Two unequal rooms joined by two doors

The hard box 0 < x < 3, 0 < y < 5 has a thin hard wall at x = 2, open for 1 < y < 2 and 3 < y < 4. Bound the lowest levels of the continuum −∇².

Bounds, including those on the lowest level's shift, are rounded outwards (lower ones down, upper ones up). Gaps, percentages and the shift come from the printed numbers.

Without the wall, the first levels are 34π²/225 = 1.491 and 61π²/225 = 2.676. With the doors shut, the first is 29π²/100 = 2.86219. At energy E, the mode sin qy with q = mπ/5 has κ = √(q² − E), and with unit value at the wall and zero at both ends, its slope drops there by D = κ(coth 2κ + coth κ).

Weinstein's method lowers the levels by relaxing ψ = 0 on the wall to the single condition ∫gψ dy = 0. Take g = 2 on (0, 0.75), 9 on (0.75, 1), 12 on (2, 2.25), 6 on (2.25, 2.75), 12 on (2.75, 3), 9 on (4, 4.25) and 2 on (4.25, 5), so that G = ∫g sin qy dy = [2 + 7 cos(3q/4) − 9 cos(q) + 12 cos(2q) − 6 cos(9q/4) + 6 cos(11q/4) − 12 cos(3q) + 9 cos(4q) − 7 cos(17q/4) − 2 cos(5q)]/q. At E = 2.53:

m | κ | D | G | G²/D ≤
1 | 1.46124i | −6.401 | 11.8586 | −21.96
3 | 1.011 | 2.367 | −1.176 | 0.59
5 | 2.7092 | 5.443 | 8.790 | 14.20
7 | 4.1005 | 8.203 | −2.953 | 1.07
9 | 5.427 | 10.85 | −3.776 | 1.32
11 | 6.726 | 13.45 | 2.179 | 0.36
13 | 8.012 | 16.02 | −0.823 | 0.05
15 | 9.290 | 18.58 | 6.831 | 2.52
17 | 10.56 | 21.12 | −1.638 | 0.13
19 | 11.83 | 23.66 | −1.151 | 0.06

The modes that the table skips have G = 0. The later terms add at most 0.92, for a total of at most −0.74. A negative total means that the constraint removes the one level below E, so λ₁ ≥ 2.53. From above, let ψ solve −∇²ψ = Eψ in each room. Across the doors it is piecewise linear, with 0 at the ends and 1 at 1.5 and 1 at 3.5. Its transform is F = [−2 sin(q) + 4 sin(3q/2) − 2 sin(2q) − 2 sin(3q) + 4 sin(7q/2) − 2 sin(4q)]/q². At E = 2.66:

m | κ | D | F | F²D ≤
1 | 1.50506i | −11.283 | 0.8024 | −7.264
3 | 0.94502 | 2.271 | 0.2868 | 0.187
5 | 2.685 | 5.395 | −0.8106 | 3.545
7 | 4.085 | 8.172 | 0.203 | 0.337
9 | 5.415 | 10.83 | 0.3949 | 1.689
11 | 6.716 | 13.43 | −0.2643 | 0.939
13 | 8.004 | 16.01 | −0.059 | 0.056
15 | 9.283 | 18.57 | 0.090 | 0.151
17 | 10.556 | 21.11 | −0.009 | 0.002
19 | 11.826 | 23.65 | −0.002 | 0.001

The modes that the table skips have F = 0. The later terms add at most 0.209, for a total of at most −0.148. This has the sign of ∫|∇ψ|² − Eψ², so λ₁ ≤ 2.66. With several functions of each kind the sums become matrices, whose negative eigenvalues count the levels. The first row below starts afresh, with a constant g on each piece of wall and a single hat function in each door, and later rows subdivide these, most finely near the wall's tips.

functions g, ψ | λ₁ | λ₂ | λ₃ | λ₄ | λ₁'s gap/shift | time
3, 2 | 2.46 to 2.66 | 3.23 to 3.75 | 5.71 to 5.98 | 6.34 to 7.72 | 70% | 0.1 s
10, 6 | 2.542 to 2.612 | 3.57 to 3.68 | 5.881 to 5.935 | 6.96 to 7.39 | 24% | 0.2 s
20, 14 | 2.566 to 2.585 | 3.614 to 3.641 | 5.902 to 5.915 | 7.11 to 7.22 | 6.6% | 0.3 s
44, 34 | 2.5744 to 2.5758 | 3.626 to 3.629 | 5.907 to 5.909 | 7.159 to 7.168 | 0.49% | 0.7 s

The shift of λ₁ from the shut room is 0.2863 to 0.2878, and the table divides by the first. That is 21% of what removing the wall would give, with 40% of it open.